NO¹⁴⁺ at a bond length of 0.3: finding a lower bound with a short, complete proof

An electron moves around two fixed nuclei on the z axis: A, of charge 8, at z = −0.15, and B, of charge 7, at z = 0.15. Its distances are a from A and b from B. E is the ground-state energy. In atomic units, without the constant Coulomb energy between A and B,
  H = −∇²/2 + V, with V = −8/a − 7/b.
A large variational calculation gives a computed E, which guides the searches but is not used in the proofs. The task is to prove a lower bound without a basis set, and to find an upper bound.

Use the prolate spheroidal coordinates λ = 10(a + b)/3 and μ = 10(a − b)/3, and let p = λ² − μ², so that λ ≥ 1, −1 ≤ μ ≤ 1 and V = 20μ/(3p) − 100λ/p. The lowest state is unique and has no nodes, so it is a function of λ and μ. With Δ = ∇²,
  |∇λ|² = 400(λ² − 1)/(9p), |∇μ|² = 400(1 − μ²)/(9p), ∇λ·∇μ = 0, Δλ = 800λ/(9p), Δμ = −800μ/(9p).

The local energy of φ = exp(−S) is
  W = Hφ/φ = V + ΔS/2 − |∇S|²/2.
For any state ψ of this form, integration by parts gives ⟨ψ|H − W|ψ⟩ = ∫|∇ψ − ψ∇φ/φ|²/2 ≥ 0, so E ≥ inf W (Barta's inequality). Here S must be finite inside the region. It may have cusps, but no kink across a surface, which would add a delta function to W. To be checked by hand, the proof must be short, so allow at most 15 terms in the numerator of W minus a constant, as one fraction in λ and μ. Limits are for ε → 0⁺. Proved bounds are rounded outwards, the window comes from the printed bounds, and its percentage is rounded up.

A beam search adds simple terms to S one at a time, within that limit, with constants sized from the variational calculation. At each step it keeps up to three forms of S, judged by their gap to the computed E and the length of the numerator, and in all it tries about 40. The steps below retrace the winning form, and show in hindsight that all but the last fall short of the final bound. Each new term is compared with others that are picked afterwards, from those that do clearly worse, or from the best few of those that are too long for the search.

Start with S = αλ + βμ, for which
  W = −200α²(λ² − 1)/(9p) − 200β²(1 − μ²)/(9p) + 100(4α − 9)λ/(9p) + 20(3 − 20β)μ/(9p).
A search over simple configurations finds a few that bound inf W from above.
  At λ = 1 + ε, μ = −1 (at A), εW tends to C₁ = 200α/9 + 200β/9 − 160/3, which must not be negative.
  At λ = 1.5, μ = 1 (on the axis, 0.075 from B), W is W₁ = −200α²/9 + 160α/3 − 320β/9 − 344/3.
So inf W ≤ W₁ + 8C₁/5 = −200α²/9 + 800α/9 − 200 = −1000/9 − 200(α − 2)²/9. Whatever the coefficients, that is at most −111.

Some candidates for a term γf, with all the coefficients optimized (computed):
  f | terms in the numerator | best γ | inf W
  λ/(3 + λ) | 17 | no gain (meaning under about 1% of what is left to gain)
  μ² | 7 | −0.44 | −62
  μ/(1 + λ) | 14 | no gain
  ln(2 − μ²) | 13 | 0.63 | −67
  μ⁴/λ² | 15 | −0.42 | −79
The winning form has f = μ², for which Δf = 800(1 − 3μ²)/(9p), so that S = αλ + βμ + γμ² and
  W = 400γ(1 − μ²)/(9p) − 200α²(λ² − 1)/(9p) + 100(4α − 9)λ/(9p) + 20(3 − 20β)μ/(9p) − 800γμ²/(9p) − 200(1 − μ²)(β + 2γμ)²/(9p).
A search over simple configurations finds a few that bound inf W from above.
  At λ = 1 + ε, μ = 1 (at B), εW tends to C₁ = 200α/9 − 200β/9 − 400γ/9 − 140/3, which must not be negative.
  At λ = 1.5, μ = −2/3 (0.13 from A), W is W₁ = −200α²/13 − 800β²/117 + 6400βγ/351 − 12800γ²/1053 + 480α/13 + 640β/39 − 320γ/39 − 1112/13.
So inf W ≤ W₁ + 12C₁/65 = −200α²/13 − 800β²/117 + 6400βγ/351 − 12800γ²/1053 + 1600α/39 + 160β/13 − 640γ/39 − 1224/13 = −7168/117 − 200(3α − 4)²/117 − 8(30β − 40γ − 27)²/1053. Whatever the coefficients, that is at most −61.2.

Some candidates for a term δf, with all the coefficients optimized (computed):
  f | terms in the numerator | best δ | inf W
  ln(λ) | 9 | −0.12 | −61.19
  μ³ | 9 | −0.043 | −61.26
  μ/(1 + λ) | 22 | no gain
  μ²/λ | 16 | 0.033 | −61.86
  1/λ² | 12 | 0.027 | −61.46
Another candidate within the limit, ln(1 + μ²), does better at this step. But the winning form has f = ln(λ), for which Δf = 400(1/λ² + 1)/(9p), so that S = αλ + βμ + γμ² + δ ln(λ) and
  W = −200δ(λ² − 1)/(9λ²p) + 400γ(1 − μ²)/(9p) + 400δ/(9p) + 100(4α − 9)λ/(9p) + 20(3 − 20β)μ/(9p) − 800γμ²/(9p) − 200(δ/λ + α)²(λ² − 1)/(9p) − 200(1 − μ²)(β + 2γμ)²/(9p).
A search over simple configurations finds a few that bound inf W from above.
  At λ = 1.25, μ = −2/3 (0.088 from A), W is W₁ = −1800α²/161 − 2880αδ/161 − 16000β²/1449 + 128000βγ/4347 − 256000γ²/13041 − 1152δ²/161 + 8000α/161 + 12800β/483 − 6400γ/483 + 5248δ/161 − 18640/161.
  At λ = 1, μ = −2/3 (between A and B, 0.050 from A), W is W₂ = −200β²/9 + 1600βγ/27 − 3200γ²/81 + 80α + 160β/3 − 80γ/3 + 80δ − 188.
  At λ = 2, μ = 2/3 (0.20 from B), W is W₃ = −75α²/4 − 75αδ/4 − 125β²/36 − 250βγ/27 − 500γ²/81 − 75δ²/16 + 25α − 25β/3 − 25γ/6 + 125δ/16 − 55.
  At λ = 2, μ = 1 (on the axis, 0.15 from B), W is W₄ = −200α²/9 − 200αδ/9 − 50δ²/9 + 800α/27 − 400β/27 − 800γ/27 + 250δ/27 − 580/9.
So inf W ≤ 13W₁/25 + 2W₂/25 + 3W₃/25 + 7W₄/25 = −82801α²/5796 − 515093αδ/28980 − 5111β²/644 + 27446βγ/1449 − 20444γ²/1449 − 3384169δ²/579600 + 946229α/21735 + 280361β/21735 − 774631γ/43470 + 46739213δ/1738800 − 3618449/36225, which is concave. Whatever the coefficients, that is at most −60.9.

Some candidates for a term ηf, with all the coefficients optimized (computed):
  f | terms in the numerator | best η | inf W
  ln(2 − μ²) | 21 | −0.16 | −60.94
  1/λ² | 12 | −0.016 | −61.07
  μ³ | 11 | −0.043 | −60.42
  λμ² | 16 | no gain
  λμ | 14 | no gain
The winning form has f = μ³, for which Δf = 800(μ − 2μ³)/(3p), so that S = αλ + βμ + γμ² + δ ln(λ) + ημ³.
The optimum has α ≈ 1.57, β ≈ 0.219, γ ≈ −0.455, δ ≈ −0.121 and η ≈ −0.0429. To leave room to round the coefficients, aim for E ≥ −60.6. No short proof of that is found, so settle for E ≥ −60.7. The best bound proved along the way is E ≥ −60.6, with S = 79λ/50 + 11μ/50 − 23μ²/50 − 3 ln(λ)/25 − μ³/25, but its proof is not short enough to check by hand.

Round the coefficients to fractions one at a time, optimizing the rest again. Repeat with larger denominators, and keep the shortest proof found. With S = 1.58λ + 0.225μ − 0.46μ² − 0.125 ln(λ) − 0.04μ³,
  p(V + 60.7) = 607λ²/10 − 100λ + 20μ/3 − 607μ²/10
  pΔS/2 = −25/(9λ²) − 25/9 + 632λ/9 − 184/9 − 46μ/3 + 184μ²/3 + 32μ³/3
  p|∇S|²/2 = 200(79/50 − 1/(8λ))²(λ² − 1)/9 + 200(1 − μ²)(9/40 − 23μ/25 − 3μ²/25)²/9
The variables separate, as p(W + 60.7) = F + G with
  F = −175/(72λ²) − 79/(9λ) + 94231/1800 − 21λ + 2351λ²/450
  G = −1553/72 + 8μ/15 − 28531μ²/1800 − 86μ³/25 + 778μ⁴/45 + 368μ⁵/75 + 8μ⁶/25
Numerically, F is lowest near λ = 1.00, at 25.37, and G near μ = 0.66, at −25.19. As p > 0, it is enough to prove F ≥ 25.3 and G ≥ −25.3.
Clearing the denominators of F,
  N = 1800λ²(F − 25.3) = −4375 − 15800λ + 48691λ² − 37800λ³ + 9404λ⁴
Put λ = 1 + w, with w ≥ 0. Then
  N = 120 + 5798w − 8285w² − 184w³ + 9404w⁴
Rounding each coefficient down gives N ≥ 100Q, where
  Q = 1 + 50w − 90w² − 2w³ + 90w⁴
    Its terms come closest to cancelling near w = 0.67, so try simple squares, including some that are small there, and choose among them by linear programming:
    = w(11 + 10w)(2 − 3w)² + 1 + 6w + 2w² + 19w³
Clearing the denominators of G,
  M = 1800(25.3 + G) = 6715 + 960μ − 28531μ² − 6192μ³ + 31120μ⁴ + 8832μ⁵ + 576μ⁶
Put μ = 2v − 1, with 0 ≤ v ≤ 1. Then
  M = 6280 − 88660v + 388340v² − 430976v³ − 70400v⁴ + 172032v⁵ + 36864v⁶
    Its terms come closest to cancelling near v = 0.83, so try simple squares, including some that are small there, and choose among them by linear programming:
    = 4(5 − 36v + 36v²)²(55 + 23v) + 5v³(5 − 6v)²(640 + 207v) + 27(12 − 91v + 95v²)²/5 + 2v(1 − v²)(11 + 31v + 150v² + 198v³) + 12/5 + 58v/5 + 243v²/5
In the final forms, every term is a product of squares and of factors that are nonnegative in the allowed ranges, so W ≥ −60.7 everywhere, and E ≥ −60.7.

For an upper bound, try ψ = P exp(−S), with S = αλ and P a polynomial. With the parameters optimized (computed), a constant polynomial gives −57.18.
For one more term in it, 10 candidates are tried. The best, and a few of those that do clearly worse, would give:
  λ³: −57.19
  λ²μ²: −58.12
  μ³: −57.32
  λ²: −57.19
  μ²: −58.73
Keep μ².
The other nine are tried for the next term, and are listed in the same way:
  μ: −59.12
  μ³: −58.93
  λ³: −58.74
  λ: −58.73
Keep μ.

Take S = 3λ/2 and P = 7 + 4μ² − 2μ. By the variational principle E ≤ ⟨WP² + |∇P|²/2⟩/⟨P²⟩, where ⟨X⟩ is the mean of X with weight exp(−2S). Here
  W = V + ΔS/2 − |∇S|²/2 = 10(15 − 10λ + 2μ − 15λ²)/(3p)
  P² = 49 − 28μ + 60μ² − 16μ³ + 16μ⁴
  |∇P|²/2 = 800(1 − 8μ + 15μ² + 8μ³ − 16μ⁴)/(9p)
The volume element is proportional to λ² − μ², with μ from −1 to 1 and λ from 1 to ∞. Every integrand is then a polynomial times exp(−kλ), and the integrals Aₙ of λⁿ exp(−kλ) obey Aₙ = A₀ + nAₙ₋₁/k.
With the exact means, ⟨P²⟩ ≈ 67.988 and ⟨WP² + |∇P|²/2⟩ = −28136/7, which proves E ≤ −59.11.

Together, −60.7 ≤ E ≤ −59.11, a window of 1.59. The continuum starts at 0, so the state is bound, and the window is at most 2.7% of its binding energy.